A strict-correlation bound on the ground state of four electrons hopping on 10 sites of a kagome lattice

A finite lattice model has four spin-½ electrons, at most two per site. Along two unit vectors at 60°, the sites are A (4,0), B (3,1), C (0,2), D (1,2), E (2,2), F (3,2), G (4,2), H (1,3), J (3,3), K (1,4):

        A
       B
  C D E F G
     H   J
      K

The gate-screened pair energy 200(1/r − 1/√(r² + 36)) is rounded to w = 167, 83, 68, 45, 37, 29, 27, 22 at squared distances r² = 1, 3, 4, 7, 9, 12, 13, 16. A pair on one site has w = 250. A uniform field, adding 50 per unit of the first coordinate, gives the rounded site energies v = A 200, B 150, C 0, D 50, E 100, F 150, G 200, H 50, J 150, K 50. With n_i counting the particles on site i, the Hamiltonian is Ĥ = T + Σ v_i n_i + W, where W is the total repulsion and T hops with amplitude −t = −80 along the bonds AB, BE, BF, CD, DE, DH, EF, EH, FG, FJ, GJ, HK. E₀ is its lowest eigenvalue.

Bounds are rounded outwards (lower ones down, upper ones up). Gaps come from the printed numbers.

The pair energies are
    A   B   C   D   E   F   G   H   J   K
A 250 167  29  45  68  83  68  37  45  27
B     250  45  83 167 167  83  68  68  45
C         250 167  68  37  22  83  27  45
D             250 167  68  37 167  45  68
E                 250 167  68 167  83  83
F                     250 167  83 167  68
G                         250  45 167  45
H                             250  68 167
J                                 250  83
K                                     250

Upper bounds. Without hopping, the best configuration (list of occupied sites) is ACJK, with repulsion 29 + 45 + 27 + 27 + 45 + 83 = 256 and site energy 400, so E₀ ≤ 656. A trial vector from diagonalizing 2025 states of least |S_z| gives E₀ ≤ 187.15, with ⟨n⟩ = A 0.12, B 0.37, C 0.82, D 0.36, E 0.34, F 0.48, G 0.30, H 0.43, J 0.36, K 0.42. Gaps are relative to the 468.85 that hopping gains.

Lower bounds. For any potential u, Ĥ = (T + Σ (v_i + u_i) n_i) + (W − Σ u_i n_i). The first part describes free fermions, and is at least the sum of its lowest filled levels, which are rounded down here. The second is classical, and is at least its minimum over the 615 configurations.
1. Take u = 0. The filled levels sum to −2·143.71 − 2·44.47 = −376.36. The classical minimum is 236, at ACGK. So E₀ ≥ −140.36 (gap 70%).
2. Take u = −v, which leaves bare hopping. The filled levels sum to −2·234.20 − 2·155.84 = −780.08. The classical minimum is 256 + 400 = 656, at ACJK. So E₀ ≥ −124.08 (gap 66%).
3. Take the mean field of the trial occupations, Σ_{j≠i} w_ij ⟨n_j⟩ + 125⟨n_i⟩, rounded and shifted: u = (0, 124, 51, 191, 221, 174, 65, 172, 92, 66). The filled levels sum to 2·1.80 + 2·54.76 = 113.12. The classical minimum is 361 − 446 = −85, at BDGK. So E₀ ≥ 28.12 (gap 34%).
4. Maximize over u, which is Kohn–Sham theory with the strictly correlated functional, and round: u = (0, 104, 94, 223, 229, 175, 47, 171, 77, 49). The filled levels sum to 2·19.56 + 2·71.03 = 181.18. The classical minimum is 352 − 440 = −88, at ACFH (tied with ADFK, CDFK, CEGH and CEGK). So E₀ ≥ 93.18 (gap 20%).

Before u is rounded, mixtures of the free ground states and of the classical minima share one density, A 0.11, B 0.33, C 0.95, D 0.34, E 0.28, F 0.40, G 0.28, H 0.46, J 0.33, K 0.54 (uncertified; rounding makes them total 4.02). The gap of 93.97 has two sources: the trial vector lies 24.85 above step 4's sum of levels and 69.12 above its classical minimum. Eight of the vector's likeliest configurations are
configuration | repulsion W | Σu | W − Σu above its minimum | probability
BCHJ | 45 + 68 + 68 + 83 + 27 + 68 = 359 | 446 | 1 | 0.031
CEFK | 68 + 37 + 45 + 167 + 83 + 68 = 468 | 547 | 9 | 0.031
BCFK | 45 + 167 + 45 + 37 + 45 + 68 = 407 | 422 | 73 | 0.030
BCFH | 45 + 167 + 68 + 37 + 83 + 83 = 483 | 544 | 27 | 0.027
BCJK | 45 + 68 + 45 + 27 + 45 + 83 = 313 | 324 | 77 | 0.026
BCGH | 45 + 83 + 68 + 22 + 83 + 45 = 346 | 416 | 18 | 0.024
CEJK | 68 + 27 + 45 + 83 + 83 + 83 = 389 | 449 | 28 | 0.024
CEGK | 68 + 22 + 45 + 68 + 83 + 45 = 331 | 419 | 0 | 0.024

Changing the hopping, with u optimized anew and each gap relative to that hopping's gain:
t | E₀ ≥, with u = 0 | E₀ ≥, best u | E₀ ≤ | gap
3 | 326.7 | 652.18 | 653.90 | 82%
10 | 300.3 | 616.22 | 637.11 | 111%
30 | 202.2 | 472.91 | 536.58 | 53%
80 | −140.4 | 93.18 | 187.15 | 20%
100 | −324.8 | −68.21 | 20.07 | 14%
300 | −2255.4 | −1936.22 | −1849.71 | 3.5%